Closed-form bounds for a C₂₃H₁₇ radical with four hexagons in the Hubbard model

The molecule is C₂₃H₁₇, with the SMILES C=CC1=Cc2cccc3cc(C=Cc4ccccc4)cc(c23)[CH]1. Its 23 carbons, numbered in that order, have one π orbital each, and the 26 bonds are 1–2–…–19, 20–21–22, 3–23, 5–22, 9–22, 11–20, 14–19 and 21–23. The Hamiltonian is H = −t Σ hᵢⱼ + U Σ nᵢ↑nᵢ↓, where hᵢⱼ = Σσ (c†ᵢσ cⱼσ + h.c.) hops along a bond. Here t = 1 and U = 2, so energies are in units of t.

We bracket E₀, the lowest energy of this finite lattice model with 23 π electrons, from the bond graph and its spectrum. Working figures are rounded, while bounds come from interval arithmetic.

Bounds are rounded outwards (lower ones down, upper ones up), and working figures to the nearest. Gaps and percentages come from the printed bounds, and a percentage after “at least” is rounded down.

The graph is bipartite, with the 12 atoms 2, 4, 6, 8, 10, 12, 14, 16, 18, 20, 22 and 23 on one sublattice and 11 on the other, so by Lieb's theorem the ground state has spin 1/2. Its adjacency matrix A has one zero eigenvalue, and the others are ±x, where y = x² solves y¹¹ − 26y¹⁰ + 289y⁹ − … − 216 = 0. So x = 2.49298, 2.16245, 1.95028, 1.82927, 1.47443, 1.33358, 1.13930, 1 (twice), 0.67099 and 0.50839. Dropping the repulsion gives E₀ ≥ −2Σx ≥ −31.124.

At half filling the repulsion equals Σ(nᵢ − 1)². Give each atom all of its repulsion and half of each hop. Its d neighbours act as one orbital with hopping √d/2, so that star's lowest energy is 0.5 − √(0.25 + d). With one of degree 1, 15 of degree 2 and seven of degree 3, E₀ ≥ −0.6181 − 15×1.0000 − 7×1.3028 = −24.7377.

Langer and Mattis's bound splits H − 11.5 by spin, into two copies of Tσ + 0.5Σsᵢ(nᵢσ − ½), where Tσ is one spin's hopping and sᵢ = 2nᵢ,−σ − 1 = ±1 is conserved. With s the diagonal matrix of those signs, each is at least −½tr√(A² + 0.25 − 0.5(As + sA)). Changing sign on one sublattice reverses only the last term, so by concavity it can be dropped:
E₀ ≥ 11.5 − tr√(A² + 0.25) ≈ 11.5 − 2(2.5426 + 2.2195 + 2.0134 + 1.8964 + 1.5569 + 1.4242 + 1.2442 + 2×1.1180 + 0.8368 + 0.7131) − 0.5 = −22.3662, and the certified bound is E₀ ≥ −22.367.

For upper bounds, let the two spins fill the negative levels of −A with opposite staggered potentials ±Δ. At Δ = 0.2, with ω = √(x² + Δ²), each eigenvalue ±x contributes −x²/ω to the hopping energy and Δ/ω to the total staggered moment.

x | eigenvalues | ω | x²/ω | Δ/ω
2.49298 | 2 | 2.5010 | 2.4850 | 0.0800
2.16245 | 2 | 2.1717 | 2.1532 | 0.0921
1.95028 | 2 | 1.9605 | 1.9401 | 0.1020
1.82927 | 2 | 1.8402 | 1.8184 | 0.1087
1.47443 | 2 | 1.4879 | 1.4611 | 0.1344
1.33358 | 2 | 1.3485 | 1.3188 | 0.1483
1.13930 | 2 | 1.1567 | 1.1222 | 0.1729
1.00000 | 4 | 1.0198 | 0.9806 | 0.1961
0.67099 | 2 | 0.7002 | 0.6430 | 0.2856
0.50839 | 2 | 0.5463 | 0.4731 | 0.3661
0.00000 | 1 | 0.2000 | 0.0000 | 1.0000

The hopping energy is −30.7522, and the moment per atom is m = 0.20716. Each atom's double occupancy is (1 − mᵢ²)/4, and uneven moments only lower the total, so this spin-density wave's repulsion is at most 11.5(1 − m²) ≈ 11.0065, and E₀ ≤ −19.745. A self-consistent unrestricted determinant reaches −19.815, with |n↑ − n↓| = 0.38 (1), 0.37 (4, 10, 20, 23), 0.33 (6, 8), 0.27 (2), 0.26 (13), 0.24 (12), 0.21 (7), 0.19 (3), 0.18 (11), 0.17 (21), 0.16 (5, 9), 0.15 (22), 0.11 (15, 19), 0.10 (17) and 0.08 (14, 16, 18) on the atoms in brackets.

A product of singlets puts the six-electron ground state on the hexagons {3, 4, 5, 21, 22, 23} and {14, 15, 16, 17, 18, 19} (at most −5.4094 each) and the two-electron one on 1–2, 7–8, 9–10, 11–20 and 12–13 (1 − √5 = −1.2361 each), and leaves one electron on atom 6. The other nine bonds average to zero, so E₀ ≤ −16.999.

With the unrestricted determinant, −22.367 ≤ E₀ ≤ −19.815, a gap of 13% of that state's binding energy from separate atoms. A matrix-product state of bond dimension 200 reaches −21.265, so at least 56% of that gap is on the upper side. Redoing the closed-form constructions at other U gives:

U | E₀ ≥ | ≤ spin-density wave | ≤ product of singlets | gap to the best of these
0.5 | −28.524 | −28.253 | −23.378 | 0.96%
1 | −26.216 | −25.391 | −21.009 | 3.2%
4 | −16.928 | −11.950 | −11.479 | 42%
8 | −10.963 | −6.353 | −6.456 | 70%
16 | −6.164 | −3.230 | −3.351 | 84%